Weighted clusters for the spin-1/2 XY model on the plaquette square lattice, J = (1, −0.4), Δ = 0

Spins 1/2 sit on the infinite plaquette square lattice. Its 2D cell has four sites (A1 to A4), and A2(0,−1) is A2 shifted by (0,−1) cells. Each cell's eight bonds form two symmetry classes:
class 1, J₁ = 1: A1–A2, A1–A4, A2–A3, A3–A4 (making squares)
class 2, J₂ = −0.4: A1–A2(0,−1), A1–A4(−1,0), A2–A3(−1,0), A3–A4(0,1) (making squares)
H = Σ J (SˣᵢSˣⱼ + SʸᵢSʸⱼ + Δ SᶻᵢSᶻⱼ) counts each bond once, with Δ = 0 and ħ = 1. Bound the ground-state energy per site, e.

Bounds are rounded outwards (lower ones down, upper ones up). Unless stated otherwise, gaps and percentages come from the printed numbers.

Let t₁, t₂ be the means of ⟨SˣSˣ + SʸSʸ⟩ over each class and z₁, z₂ those of ⟨SᶻSᶻ⟩ over each class. Then e = t₁ − 0.4 t₂. One bond splits by its total Sᶻ, with levels −0.5, 0.5, 0 in class 1; −0.2, 0.2, 0 in class 2. Term by term, e ≥ −0.5 − 0.2 = −0.7000.

Any state bounds e from above. These repeat a unit along the given cell vectors, perhaps with commuting or disjoint gates on top, so that interval arithmetic can evaluate them on the infinite lattice.
optimized unit | repeated by | e ≤
eight unentangled spins | (1,1) (1,−1) | −0.35 + 10⁻⁶
eight spins with 16 commuting gates exp(−iθSᶻSᶻ), one a bond, in local axes | (1,1) (1,−1) | −0.3863
one 16-site cluster | (2,0) (0,2) | −0.3927
one 16-site cluster joined by three 4-site gates | (2,0) (0,2) | −0.3947

For Anderson's cluster bound, spread one cell's total couplings, 4 for t₁, −1.6 for t₂, 0 for z₁ and 0 for z₂, over the matching terms in a cluster, to make an operator W. Averaged over its symmetry copies, ⟨W⟩ = 4e in the ground state, so e ≥ λ/4 for its lowest eigenvalue λ. The weights can be tuned, and other terms added with weights that cancel over equivalent places, since neither changes that average. These are six of 50 clusters tried with tuned weights, each the best trade-off of bound and simplicity in its size range, except V, picked as a weaker contrast:
I, A1 with its four neighbours and one further site: A1, A2, A4, A3, A2(0,−1), A4(−1,0)
II, a class-1 bond with its six neighbours: A1, A2, A3(−1,0), A4(−1,0), A3, A4, A1(0,1), A2(0,−1)
III, a class-1 bond with its six neighbours and two further sites: A1, A2, A3(−1,0), A4(−1,0), A3, A4, A1(0,1), A2(0,−1), A1(−1,0), A2(−1,0)
IV, a square with its eight neighbours: A1, A2, A3(−1,0), A4(−1,0), A1(0,1), A2(0,−1), A3(−1,−1), A4(−1,1), A3, A4, A1(−1,0), A2(−1,0)
V, a class-1 square with its eight neighbours: A1, A2, A3, A4, A1(1,0), A1(0,1), A2(1,0), A2(0,−1), A3(−1,0), A3(0,−1), A4(−1,0), A4(0,1)
VI, a class-1 bond with its six neighbours and six further sites: A1, A2, A3(−1,0), A4(−1,0), A3, A4, A1(0,1), A2(0,−1), A3(−1,−1), A4(−1,1), A1(−1,0), A2(−1,0), A1(1,0), A2(1,0)

The table has certified lower bounds on e, with the number of free weights in brackets. The gap is from a row's best bound to the best trial state's energy, relative to that energy's magnitude, 0.3947.
cluster | sites | bonds by class | equal weights | tuned weights | added pair terms | added four-site terms | gap | seconds
I | 6 | 4+2 | −0.4416 | −0.4339 (2) | −0.4333 (4) | −0.4333 (6) | 9.8% | 0.2
II | 8 | 5+4 | −0.4400 | −0.4207 (8) | −0.4203 (14) | −0.4203 (83) | 6.5% | 0.5
III | 10 | 8+4 | −0.4270 | −0.4145 (12) | −0.4119 (26) | not run | 4.4% | 1
IV | 12 | 8+8 | −0.4315 | −0.4103 (8) | −0.4090 (16) | not run | 3.6% | 2
V | 12 | 8+8 | −0.4604 | −0.4121 (2) | none free | not run | 4.4% | 0.9
VI | 14 | 9+10 | −0.4368 | −0.4087 (20) | −0.4060 (62) | not run | 2.9% | 40
On VI, tuned weights close 67% of the gap from −0.4368 and added pair terms 6.4%.

Number the sites of IV from 1 to 12. Each row's terms share its weight evenly.
for | terms | equal weight | mean in a ground state of that W | tuned weight
t₁ | 1–2, 3–4 | 1 | −0.320 | 2.4
t₁ | 1–10, 2–9, 3–12, 4–11 | 2 | −0.326 | 1.93
t₁ | 9–10, 11–12 | 1 | −0.354 | −0.33
t₂ | 1–4, 2–3 | −0.4 | 0.183 | −1.12
t₂ | 1–6, 2–5, 3–8, 4–7 | −0.8 | 0.198 | −0.57
t₂ | 5–8, 6–7 | −0.4 | 0.424 | 0.09
z₁ | 1–2, 3–4 | 0 | −0.088 | −0.84
z₁ | 1–10, 2–9, 3–12, 4–11 | 0 | −0.097 | 0.11
z₁ | 9–10, 11–12 | 0 | −0.119 | 0.73
z₂ | 1–4, 2–3 | 0 | −0.016 | −0.28
z₂ | 1–6, 2–5, 3–8, 4–7 | 0 | −0.026 | 0.23
z₂ | 5–8, 6–7 | 0 | −0.176 | 0.05
Equal weights let t₂ be 0.183 on 1–4 but 0.424 on the equivalent 5–8. Tuning gives these two terms the weights −0.56 and 0.045, and both means become 0.236 in a mixture of the tuned W's lowest states. For total Sᶻ = 0, 1, 2, 3, 4, W's lowest levels are −1.6409, −1.6314, −1.6008, −1.4774, −1.2304, and no other sector goes below the least of them. With these rounded weights, interval Cholesky factorization proves W ≥ −1.6409, so e ≥ −0.4103.

That optimum still tells apart operators that the lattice makes equivalent. Added terms equalize the sets (a), (b) and (c) in turn, each the best of up to four tried, using three of the eight further free weights.
set | added terms | mean just before its turn | weight
(a) | SˣSˣ + SʸSʸ on 1–3, 2–4 | −0.224 | 0.243
(a) | SˣSˣ + SʸSʸ on 5–9, 6–10, 7–11, 8–12 | −0.236 | −0.243
(b) | Sᶻ₁Sᶻ₁₂, Sᶻ₃Sᶻ₁₀, Sᶻ₄Sᶻ₉, Sᶻ₂Sᶻ₁₁ | −0.006 | 0.241
(b) | Sᶻ₅Sᶻ₁₀, Sᶻ₆Sᶻ₉, Sᶻ₈Sᶻ₁₁, Sᶻ₇Sᶻ₁₂ | −0.025 | −0.241
(c) | Sᶻ₁Sᶻ₃, Sᶻ₂Sᶻ₄ | −0.006 | 0.256
(c) | Sᶻ₅Sᶻ₉, Sᶻ₆Sᶻ₁₀, Sᶻ₇Sᶻ₁₁, Sᶻ₈Sᶻ₁₂ | −0.011 | −0.256
The twelve earlier weights are now 0.984, 3.48, −0.464, −0.667, −1.053, 0.12, 1.041, −2.007, 0.966, 0.253, −0.319, 0.066. With this rounding, W ≥ −1.6366, so e ≥ −0.4092, a gain of 0.0011. With unrounded weights, the three steps bring 54%, 30% and 16% of the gain. The table's −0.4090 comes from a separate certificate, with all 16 free weights tuned to seven decimals.

The best lower bound is the table's entry for VI with added pair terms, whose certificate isn't printed. So −0.4060 ≤ e ≤ −0.3947, which is 0.0447 to 0.0560 below the unentangled state's −0.35. Quantum Monte Carlo on 1024 sites at temperature 1/40 gives an uncertified −0.3970 ± 0.0001, 80% of the way from the lower bound to the upper.
uncertified mean | optimum of cluster VI | best trial state | difference × coefficient in e
t₁ | −0.3136 | −0.3090 | 0.0046
t₂ | 0.2309 | 0.2142 | 0.0067
z₁ | −0.0766 | −0.0719 | 0.0000
z₂ | −0.0228 | −0.0186 | 0.0000
The last column adds up to 0.0113, which is cluster VI's gap.

Retuning cluster IV, without added terms, at other values of Δ gives these bounds, beside its uncertified means:
Δ | e ≥ | t₁ | t₂ | z₁ | z₂
−0.6 | −0.3851 | −0.28 | 0.29 | −0.03 | −0.05
−0.4 | −0.3899 | −0.29 | 0.28 | −0.05 | −0.04
−0.2 | −0.3983 | −0.31 | 0.26 | −0.06 | −0.03
0.2 | −0.4257 | −0.32 | 0.21 | −0.09 | −0.02
0.4 | −0.4451 | −0.33 | 0.18 | −0.11 | −0.01
0.8 | −0.4965 | −0.33 | 0.12 | −0.14 | 0.02
Used as a trial state at another Δ, the original ground state has energy e + (z₁ − 0.4 z₂)(Δ), which can't be below that row's bound. Since e ≤ −0.3947, Δ = 0.4 gives z₁ − 0.4 z₂ ≥ (−0.4451 + 0.3947)/0.4 ≥ −0.126 and Δ = −0.6 gives z₁ − 0.4 z₂ ≤ (−0.3851 + 0.3947)/(−0.6) ≤ −0.016.